E⊗e Jahn–Teller model with spin–orbit splitting and split frequencies: third level of a sector

A doublet (σz = ±1, σ₊ = σ₋† = |↑⟩⟨↓|) couples to the two circular components a and b of an untruncated vibration. In units of a's quantum,
H = a†a + 2b†b + 1.5σz + 0.4(aσ₊ + a†σ₋) + 0.4(b†σ₊ + bσ₋).
Enclose the third-lowest eigenvalue E among the states that H connects to |0,1,↓⟩ (no quanta in a, one in b).

Bounds are rounded outwards (lower ones down, upper ones up). Gaps and percentage errors come from the printed numbers.

aσ₊ annihilates |0,1,↓⟩, and b†σ₊ and a†σ₋ alternately generate |0,1,↓⟩, |0,2,↑⟩, |1,2,↓⟩, |1,3,↑⟩, |2,3,↓⟩, …. In this chain d(n) = ⟨n|H|n⟩ and β(n) = ⟨n−1|H|n⟩², counting sites from 0.
|j,j+1,↓⟩: d(2j) = j + 2(j+1) − 1.5 = 3j + 0.5, β(2j) = 0.16j.
|j,j+2,↑⟩: d(2j+1) = j + 2(j+2) + 1.5 = 3j + 5.5, β(2j+1) = 0.16(j+2).
Thus d = 0.5, 5.5, 3.5, 8.5, 6.5, 11.5, 9.5, 14.5, … and β = 0, 0.32, 0.16, 0.48, 0.32, 0.64, 0.48, 0.8, ….

For any weight q > 0, a link can lower the energy by at most qψ(n)² + (β/q)ψ(n−1)², by a completed square. So H ≥ diag R, with R(n) = d(n) − q(n) − β(n+1)/q(n+1) and q(0) = 0. For the tail, q(2j) = 0.25j and q(2j+1) = 0.64(j+2) give
R(2j) = 3j + 0.5 − 0.25j − 0.25 = 2.75j + 0.25,
R(2j+1) = 3j + 5.5 − 0.64(j+2) − 0.64 = 2.36j + 3.58.
Beyond site 5, R(n) ≥ R(6) = 8.5 ≥ x = 5.63, so there the pivots of H − x, eliminated inwards by p(n) = d(n) − x − β(n+1)/p(n+1), are at least q(n). From q(6) = 0.75, rounding down:
p(5): 5.87 − 0.48/0.75 → 5.23
p(4): 0.87 − 0.64/5.23 → 0.747
p(3): 2.87 − 0.32/0.747 → 2.441
p(2): −2.13 − 0.48/2.441 → −2.327
p(1): −0.13 + 0.16/2.327 → −0.062
p(0): −5.13 + 0.32/0.062 → 0.031
With two negative pivots, Sylvester's law of inertia allows at most two levels below x, so E ≥ 5.63.

Cutting the chain after site 5 can only raise each level (Ritz). At x = 5.632, rounding up:
p(5): 5.868 → 5.868
p(4): 0.868 − 0.64/5.868 → 0.759
p(3): 2.868 − 0.32/0.759 → 2.447
p(2): −2.132 − 0.48/2.447 → −2.328
p(1): −0.132 + 0.16/2.328 → −0.063
p(0): −5.132 + 0.32/0.063 → −0.052
Three are negative, so E < 5.632.

Likewise, with more digits and enough sites to converge, for levels 1 to 4:
level | uncoupled | lower | upper
1 | 0.5 | 0.4361 | 0.4362
2 | 3.5 | 3.3349 | 3.3350
3 | 5.5 | 5.6311 | 5.6312
4 | 6.5 | 6.2438 | 6.2439
Levels 3 and 4 stay at least 0.612 apart.

Levels 2 to 4 have the mean spacing D ≈ 1.45. Each row is a separate certificate, whose pivots keep more digits than the worked ones.
last site kept | lower (pivots) | upper (chain cut there) | gap/D | time
2 | 5.6296 | 5.6372 | 0.0052 | 2 ms
3 | 5.6305 | 5.6320 | 0.0010 | 2 ms
4 | 5.63089 | 5.63124 | 2.4e-4 | 3 ms
5 | 5.631099 | 5.631117 | 1.2e-5 | 3 ms
6 | 5.63111310 | 5.63111332 | 1.5e-7 | 5 ms
7 | 5.6311132400 | 5.6311132459 | 4.1e-9 | 4 ms

The uncertified eigenvector's largest weights are 95.7% on |0,2,↑⟩ and 2.8% on |1,2,↓⟩, with ⟨a†a⟩ ≈ 0.0331, ⟨b†b⟩ ≈ 1.99 and ⟨σz⟩ ≈ 0.918. Second-order perturbation theory about site 1 gives 5.5 + 0.32/5 + 0.16/2 ≈ 5.644, which is too high by 0.89% of D.